Making a bootstrap see the offset charge of three capacitively coupled Josephson junctions

Superconducting islands 1, 2 and 3 and the ground, 0, are joined by the junctions 1–2, 2–3 (area 2) and 3–0 (area 0.5). A junction of the default area, 1, has capacitance C and Josephson energy 0.25, in units of e²/2C. A further capacitance 2C joins each of 1–0, 2–0 and 3–0. H = 4(n − g)ᵀc⁻¹(n − g) + V, where c is the capacitance matrix in units of C, nⱼ = −i ∂/∂φⱼ counts Cooper pairs, with no cut-off, the offset charges are g = (0.5, 0.5, 0), and
  V = −0.125 cos φ₃ − 0.25 cos(φ₁ − φ₂) − 0.5 cos(φ₂ − φ₃).
Bound the ground energy E₀.

Bounds, including those on the charging energy, ε and the shift, are rounded outwards (lower ones down, upper ones up). Gaps and percentages come from the printed numbers.

Here c = [3, −1, 0; −1, 5, −2; 0, −2, 4.5], so the charging energy at g = 0 is (74n₁² + 36n₁n₂ + 16n₁n₃ + 54n₂² + 48n₂n₃ + 56n₃²)/51. With the offsets it is (74n₁² + 36n₁n₂ + 16n₁n₃ + 54n₂² + 48n₂n₃ + 56n₃² − 92n₁ − 72n₂ − 32n₃ + 41)/51. With uⱼ = exp(iφⱼ), n − g has the same commutators as n, so squares alone can't prove more than the ground energy at g = 0. But charges are integers, which makes each of these products P nonnegative:
  n₁(n₁ − 1), n₂(n₂ − 1), n₃(n₃ − 1), (n₁ + n₂ − 1)(n₁ + n₂ − 2), (n₁ + n₃)(n₁ + n₃ − 1), (n₂ + n₃)(n₂ + n₃ − 1), (n₁ − n₃)(n₁ − n₃ − 1), (n₁ − n₂)(n₁ − n₂ − 1), (n₂ − n₃)(n₂ − n₃ − 1), (n₁ + n₂ + n₃ − 1)(n₁ + n₂ + n₃ − 2)

Subtracting
  n₁(n₁ − 1) + 0.1n₂(n₂ − 1) + 0.3(n₂ + n₃)(n₂ + n₃ − 1)
leaves the charging energy (230n₁² + 360n₁n₂ + 160n₁n₃ + 336n₂² + 174n₂n₃ + 407n₃² − 410n₁ − 516n₂ − 167n₃ + 410)/510, which is at least 0.35 for all real n. Its offset can only raise the energy, so E₀ ≥ 0.35 + min ε, where ε is the local energy of any exp F under (230n₁² + 360n₁n₂ + 160n₁n₃ + 336n₂² + 174n₂n₃ + 407n₃²)/510 + V. Take
  F = 0.12 cos φ₃ + 0.34 cos(φ₁ − φ₂) + 0.29 cos(φ₂ − φ₃)
  ∂₁F = −0.34 sin(φ₁ − φ₂)
  ∂₂F = 0.34 sin(φ₁ − φ₂) − 0.29 sin(φ₂ − φ₃)
  ∂₃F = −0.12 sin φ₃ + 0.29 sin(φ₂ − φ₃)
  ε = (−775273 − 222720 cos φ₂ − 298200 cos φ₃ − 293828 cos(φ₁ − φ₃) − 1149200 cos(φ₁ − φ₂) − 1799800 cos(φ₂ − φ₃) + 58608 cos 2φ₃ − 5712 cos(φ₁ − φ₂ + φ₃) + 5712 cos(φ₁ − φ₂ − φ₃) + 222720 cos(φ₂ − 2φ₃) + 238136 cos(2φ₁ − 2φ₂) + 293828 cos(φ₁ − 2φ₂ + φ₃) + 478529 cos(2φ₂ − 2φ₃))/10200000
A sum of squares proves ε ≥ −0.36, so E₀ ≥ −0.01. On the charge states (0, 0, 1), (0, 1, 0), (0, 2, −1), (1, −1, 1), (1, 0, 0), (1, 1, −1),
  H = [65/51, −0.25, 0, −0.125, 0, 0; −0.25, 23/51, −0.25, 0, −0.125, 0; 0, −0.25, 35/17, 0, 0, −0.125; −0.125, 0, 0, 35/17, −0.25, 0; 0, −0.125, 0, −0.25, 23/51, −0.25; 0, 0, −0.125, 0, −0.25, 65/51],
and the vector (0.26, 1, 0.15, 0.15, 1, 0.26) gives E₀ ≤ 0.224.

Level L imposes ⟨O†O⟩ ≥ 0 on products of up to L of V's exponentials, or up to L − 1 and one charge, and ⟨O†PO⟩ ≥ 0 on products of up to L − 1. The duals are checked exactly. The gap is the distance to the best upper bound, relative to the shift E₀(g) − E₀(0) ≈ 0.330.

L | free moments | lower bound without P | with P | gap | seconds
1 | 30 | −0.21 | 0.07 | 0.42 | 0.04
2 | 238 | −0.1236 | 0.2017 | 0.022 | 2

A trial state with all |nⱼ| ≤ 9 gives E₀ ≤ 0.2091. At g = 0, the last bound without P and a similar trial state put E₀(0) in [−0.1236, −0.1210], so the shift lies in [0.3227, 0.3327].

kept at level 2 (selected cases) | lower bound | part of the full gain
no P | −0.1236 | 0%
only ⟨P⟩ ≥ 0 | 0.1666 | 89.2%
only single islands' P | 0.1832 | 94.3%
only P = n₁(n₁ − 1) | 0.1549 | 85.6%
only P = n₂(n₂ − 1) | −0.0327 | 27.9%
only P = n₃(n₃ − 1) | −0.1236 | 0%
only P = (n₁ + n₂ − 1)(n₁ + n₂ − 2) | −0.1236 | 0%
only P = (n₁ + n₃)(n₁ + n₃ − 1) | −0.0594 | 19.7%
only P = (n₂ + n₃)(n₂ + n₃ − 1) | 0.0166 | 43.1%
only P = (n₁ + n₂ + n₃ − 1)(n₁ + n₂ + n₃ − 2) | −0.1236 | 0%
everything | 0.2017 | 100%

The last optimum without P has ⟨n⟩ = g, and its least ⟨P⟩ is ⟨n₁(n₁ − 1)⟩ = −0.24, which no integer charge allows.

As the first offset varies, with the products P shifted to follow it:

g₁ | E₀, from level 2 and a trial state
0 | [0.073, 0.084]
0.1 | [0.0765, 0.0842]
0.2 | [0.0910, 0.0977]
0.3 | [0.1247, 0.1313]
0.4 | [0.1725, 0.1792]